The Ising ferromagnet in a field on the fluorite net, from its Lee–Yang zeros

The infinite fluorite net has sites A, B and C in each cell (r₁,r₂,r₃). The bonds are A–B, A–B(−1,0,0), A–B(0,−1,0), A–B(0,0,−1), B–C, B–C(−1,0,0), B–C(0,−1,0), B–C(0,0,−1) and their translates, where a bare letter means cell 0. Relative to all spins up, each bond of unlike spins has weight u = e^(−2βJ) = 2/3, and each down spin z = e^(−2βh) = 1/2. Bound p = lim (ln Z)/N per site.

Bounds are rounded outwards (lower ones down, upper ones up), and the table's gaps come from the printed numbers.

By Lee and Yang all zeros lie at z = e^(iθ), so p is the mean of g(x) = ½ ln(1/4 + (1/2)x) over x = 2 − 2cos θ in [0, 4], and g's derivatives alternate in sign. The cluster expansion p = Σ bₖzᵏ gives cₖ = ⟨cos kθ⟩ = −k bₖ, and then ⟨x⟩ = 2 − 2c₁, ⟨x²⟩ = 6 − 8c₁ + 2c₂, and so on.

A cell has two sites of coordination 4 and one site of coordination 8, eight bonds, no triangles and six four-rings. Expanding the density of down spins on Weitz's tree of self-avoiding walks gives, per cell of three sites:
3b₁ = 2u⁴ + u⁸, so c₁ ≈ −0.1447
3b₂ = −u⁸ + 8u¹⁰ − 8u¹² − (1/2)u¹⁶, so c₂ ≈ −0.02486
3b₃ = (86/3)u¹² − 64u¹⁴ + 48u¹⁶ − 32u¹⁸ + 20u²⁰ + (1/3)u²⁴, so c₃ ≈ −0.05917
3b₄ = 56u¹⁴ − (437/2)u¹⁶ + 432u¹⁸ − 672u²⁰ + 664u²² − 302u²⁴ + 80u²⁶ − 40u²⁸ − (1/4)u³², so c₄ ≈ −0.02913
3b₅ = 70u¹⁶ − 376u¹⁸ + (8582/5)u²⁰ − 5272u²² + 8802u²⁴ − 8488u²⁶ + 5902u²⁸ − 3464u³⁰ + 1200u³² − 160u³⁴ + 70u³⁶ + (1/5)u⁴⁰, so c₅ ≈ −0.02716
3b₆ = 56u¹⁸ − 164u²⁰ + 3672u²² − (66427/3)u²⁴ + 59896u²⁶ − 100032u²⁸ + (372008/3)u³⁰ − 116192u³² + 74736u³⁴ − (99116/3)u³⁶ + 12752u³⁸ − 3714u⁴⁰ + 280u⁴² − 112u⁴⁴ − (1/6)u⁴⁸, so c₆ ≈ −0.02622
The next cₖ are about −0.0203, −0.0192.

For k = 0, 1, …, the moments mₖ = ⟨xᵏ⟩ begin 1, 45062/19683, then about 7.10782, 24.1608, 85.7019, 311.601. The means of (4 − x)xᵏ begin 33670/19683, then about 2.04973, 4.27049, 10.9413, 31.2059. These means, and the rules and series below, use the unrounded cₖ.

A Gauss, Radau or Lobatto rule replaces the spectrum by a few weighted nodes with the same moments up to order K, fixing none, one or both ends of x's range as nodes. The others are the roots of a polynomial that is orthogonal under the weight which vanishes at those ends. The rule integrates a Hermite interpolant of g, whose remainder has one sign, so rules with a node at 0 give lower bounds and the others upper bounds.
K = 1: Lobatto gives 0.42765 g(0) + 0.57235 g(4) ≈ −0.2964 + 0.2321, so p ≥ −0.065.
   Gauss gives g(2.289), so p ≤ 0.167.
K = 2: Radau gives 0.2626 g(0) + 0.7374 g(3.105) ≈ −0.182 + 0.217, so p ≥ 0.035.
   Radau gives 0.6105 g(1.198) + 0.3895 g(4) ≈ −0.050 + 0.158, so p ≤ 0.108.
K = 3: Lobatto gives 0.1817 g(0) + 0.5133 g(2.083) + 0.3050 g(4) ≈ −0.1259 + 0.0657 + 0.1237, so p ≥ 0.063.
   Gauss, from the roots of x² − 4.2262x + 2.5675, gives 0.4360 g(0.7355) + 0.5640 g(3.491) ≈ −0.105 + 0.195, so p ≤ 0.090.
K = 4: Radau, from the roots of x² − 5.107x + 5.302, gives 0.13544 g(0) + 0.39525 g(1.450) + 0.46931 g(3.657) ≈ −0.0939 − 0.0050 + 0.1717, so p ≥ 0.072.
   Radau, from the roots of x² − 3.210x + 1.350, gives 0.3339 g(0.4977) + 0.4202 g(2.712) + 0.2459 g(4) ≈ −0.116 + 0.100 + 0.100, so p ≤ 0.084.

Gaps are relative to the last row's midpoint, p ≈ 0.0786.
K | p ≥ | p ≤ | gap/p
5 | 0.0762 | 0.0806 | 5.6%
6 | 0.0776 | 0.0795 | 2.4%
7 | 0.07821 | 0.07900 | 1.0%
8 | 0.07846 | 0.07881 | 0.45%
These rules and 8 exact moments took 2 s. Up to K = 1 the lower rules don't beat the trivial p ≥ 0. The cluster expansion begins with about 0.07235 + 0.003108 + 0.002465 + 0.0004551 ≈ 0.07838. Over a range of z, until the bounds grow wide, K = 8 gives:
z | p ≥ | p ≤
1/10 | 0.014614 | 0.014615
1/4 | 0.037293 | 0.037294
1/2 | 0.07846 | 0.07881
3/4 | 0.122 | 0.134

The magnetization is M = ⟨(3/4)/(1/4 + (1/2)x)⟩. That function's derivatives have the opposite signs, so the K = 8 rules swap sides and give 0.8187 ≤ M ≤ 0.8248. Using only |cₖ| ≤ 1 beyond order 8 would leave a gap of 0.00079 in p, 2.3 times the one in the row K = 8.